How a potential on H polarizes the rest of HGaS

HGaS is linear, in the order H–Ga–S along z. It has Ga–H = 1.54 Å and Ga–S = 2.02 Å. Ĥ is the Coulomb Hamiltonian of 10 electrons (38 more are frozen) in 9 orbitals: 10σ² 11σ² 12σ² 5π⁴ of Hartree–Fock (RHF) in cc-pVDZ, and the 4 virtual combinations closest to the STO-3G space. Its rounded integrals define a finite-basis problem, not the continuum one. Energies are in Eh, with totals counted from E(RHF) = −2321.348 Eh. The Fock levels are 10σ −0.876 (77% on S), 11σ −0.582 (52% on Ga), 12σ −0.428 (61% on S), 5π −0.345 (82% on S), 6π 0.143 (82% on Ga), 13σ 0.184 (43% on Ga) and 14σ 0.669 (56% on Ga). Percentages are uncertified weights of orbitals on atoms and, below, of vectors in excitations i → a of the RHF determinant (only the largest are listed).

ψ is the lowest of 1436 ¹A₁ states (in C₂v), with energy E₀. Let O_b be the number of valence electrons on atom b, in Löwdin-orthogonalized projections of the valence STO-3G functions. Adding −εO_a to Ĥ, where a is H, changes ⟨O_b⟩ by εR_b to first order. Bound R_b, first when b is S. Bounds are rounded outwards. Widths are taken from the printed bounds; other table entries, intermediate steps and diagnostics use unrounded values.

As an exception, the self-response's ratio to the uncoupled one comes from the printed numbers. Its range is rounded outwards.

R_b = 2⟨f|K⁻¹|g⟩, where K = Ĥ − E₀, and f and g are the parts of O_aψ and O_bψ orthogonal to ψ. An untimed diagonalization, then verified, supplies ψ and the gap in K ⪰ Δ for each symmetry in which f has a part:
symmetry | states | lowest state | Δ | f consists of | ‖f‖ | ‖g‖ | ⟨f, g⟩
¹A₁ | 1435 | 89% 5π → 6π | 0.216 | 39% 11σ → 13σ and 36% 11σ → 14σ | 0.6253 | 0.8469 | −0.0125

For any x and y, with residuals r = f − Kx and s = g − Ky, J = ⟨f, y⟩ + ⟨x, s⟩ is off by ⟨r|K⁻¹|s⟩. As ‖2K⁻¹ − 1/Δ‖ ≤ 1/Δ, R_b lies in 2J + (⟨r, s⟩ ± ‖r‖‖s‖)/Δ (Barnsley–Robinson). With x = y = 0 this is (−0.01247 ± 0.6253×0.8469)/0.216 ≈ [−2.51, 2.40]. Taking x = f/ω, with f's mean excitation energy ω = 0.718, and y likewise, gives −0.0979 + (−0.009119 ± 0.1949×0.4222)/0.216 ≈ [−0.53, 0.25]. Later rows make J stationary in larger spaces: the span of O_cψ over all atoms c, or excitations of the determinant. Widths are relative to the uncertified R_b = −0.102.
x and y | dimension | ms | 2J | centre shift | ± | R_b | relative width | R_a
x = y = 0 | 0 | 6 | 0 | −0.058 | 2.452 | [−2.51, 2.40] | 4810% | [0.00, 3.63]
x ∝ f, y ∝ g | 1 | 11 | −0.098 | −0.042 | 0.381 | [−0.53, 0.25] | 765% | [1.08, 1.45]
span of all O_cψ | 2 | 10 | −0.098 | −0.075 | 0.382 | [−0.56, 0.21] | 755% | [1.09, 1.45]
singles | 8 | 21 | −0.082 | −0.037 | 1.142 | [−1.27, 1.03] | 2250% | [1.03, 2.13]
up to doubles | 77 | 22 | −0.089 | 0.011 | 0.887 | [−0.97, 0.81] | 1750% | [1.07, 2.03]
up to triples | 297 | 21 | −0.098 | −0.011 | 0.175 | [−0.29, 0.07] | 353% | [1.196, 1.296]
up to quadruples | 750 | 47 | −0.1028 | 0.0053 | 0.0368 | [−0.135, −0.060] | 74% | [1.202, 1.233]
up to quintuples | 1162 | 90 | −0.1021 | 0.001 | 0.0069 | [−0.109, −0.094] | 15% | [1.2043, 1.2091]

The 2 vectors made from the correlated ψ give an interval 2.3 times narrower than the 77 excitations of the determinant.

For all atoms, beside the uncertified sum over uncoupled RHF orbitals:
b | bonds from H | ⟨f, g⟩ | uncoupled | x ∝ f, y ∝ g | span of all O_cψ | up to quintuples | first of all the trial spaces to fix the sign
H | 0 | 0.3910 | 1.117 | [1.08, 1.45] | [1.09, 1.45] | [1.2043, 1.2091] | x ∝ f, y ∝ g
Ga | 1 | −0.3785 | −0.987 | [−1.52, −0.74] | [−1.49, −0.70] | [−1.114, −1.097] | x ∝ f, y ∝ g
S | 2 | −0.0125 | −0.131 | [−0.53, 0.25] | [−0.56, 0.21] | [−0.109, −0.094] | up to quadruples

Alternation of the sign with the number of bonds provably fails at S. By the best bounds on R_a, the self-response is 1.07 to 1.09 times the uncoupled one.